Ground state of 5 particles with the Yukawa repulsion exp(−2r)/r on an open cylinder

5 identical classical particles lie on the cylinder ρ = 1, 0 ≤ z ≤ 8 (ρ is the distance from the z axis). Each of the 10 pairs adds v = exp(−2r)/r, with r the straight-line distance. Enclose the lowest energy E₀ over all configurations.

Bounds, including the cost of any other n, are rounded outwards (lower ones down, upper ones up). Gaps come from the printed bounds.

The tangent in r² at r = 6.52 gives v ≥ 2.6713×10⁻⁶ − 5.5005×10⁻⁸r² (rounded outwards). All points lie in a ball of squared radius 17, so Σ_pairs r² ≤ 425, and E₀ ≥ 3×10⁻⁶. A regular 5-gon at ρ = 1 has the distances 1.176, 1.902. Unrounded, they give v = 0.0810, 0.0117, so E₀ ≤ 0.464.

The best of 600 numerical descents (point group C2v), with its particles grouped by place on the meridian, and with distances and energies from the unrounded positions:
particles | ρ | z | azimuths φ (°) | nearest r
1 | 1 | 0 | 0 | 2.809
1 | 1 | 1.972 | 180 | 2.809
1 | 1 | 4 | 0 | 2.848
1 | 1 | 6.028 | 180 | 2.809
1 | 1 | 8 | 0 | 2.809
Pairs between rows add 0.00129387 (1 with 2), 0.00008387 (1 with 3), 0.00000048 (1 with 4), 0.00000001 (1 with 5), 0.00117874 (2 with 3), 0.00007394 (2 with 4), 0.00000048 (2 with 5), 0.00117874 (3 with 4), 0.00008387 (3 with 5), 0.00129387 (4 with 5). The total, verified and rounded up, gives E₀ ≤ 0.0051879.

Let K(x, x′) = Σ_m K_m(s, s′) cos m(φ − φ′), s being the place on the meridian. If each K_m is a positive semidefinite form in a few functions of s, then Σ_ij K, with i = j included, is a sum of squares. Subtracting it and sharing the one-body terms among the pairs gives E₀ ≥ 10 min [v − 2K(x, x′) + W(x) + W(x′)] with W = −K(x, x)/4. With functions adapted to the trial configuration above, a semidefinite program picks K at sampled positions, and the minimum is then bounded rigorously on small cells that cover all positions. Its dual, the relaxed optimum, is a pair distribution that no configuration need have. The table gives its (uncertified) particle count and mean z in zones cut midway between the rows above. Gaps are relative to 5a|v′(a)| = 0.0427, with a = 2.81 the median nearest distance.
functions for m = 0, 1, … | relaxed optimum | lower bound | gap | seconds
4 | 1.38 at 0.09, 0.47 at 2.44, 1.28 at 4.02, 0.46 at 5.5, 1.41 at 7.91 | 0.00125 | 9.2% | 7.9
5 2 | 1.1 at ≈0, 0.72 at 2.05, 1.41 at 4.04, 0.66 at 6.03, 1.11 at 8 | 0.004215 | 2.3% | 8.1
7 4 1 | 1 at ≈0, 1.01 at 1.97, 0.99 at 4, 1 at 6.04, 1 at 8 | 0.0051770 | 0.026% | 9.3
9 6 5 1 | 1 at ≈0, 1 at 1.97, 1 at 4, 1 at 6.03, 1 at 8 | 0.0051783 | 0.022% | 8.8

Most of the best kernel's gap of 9.6×10⁻⁶ is lost in passing from sampled positions to whole cells.

The number n of particles with 3 < z < 5 is 1 in the trial and 1 in the best kernel's relaxed optimum. Once n is fixed, pairs with two, one or no particles there can have separate minima. For n = 1 a new kernel gives 4 × 0.0005949561 + 6 × 0.0004665695 ≥ 0.0051792. One more kernel is made for n = 0 and one for n = 2 to 5 together (23 s in all), and each n takes the best bound from any kernel, the earlier ones included:
n | E, at least
0 | 0.0061026
1 | 0.0051792
2 | 0.0065152
3 | 0.0097281
4 to 5 | 0.0130181
Every ground state thus has n = 1, and any other n costs at least 0.00091 more. In all, 0.0051792 ≤ E₀ ≤ 0.0051879, a gap of 0.020% against the tangent's 12%.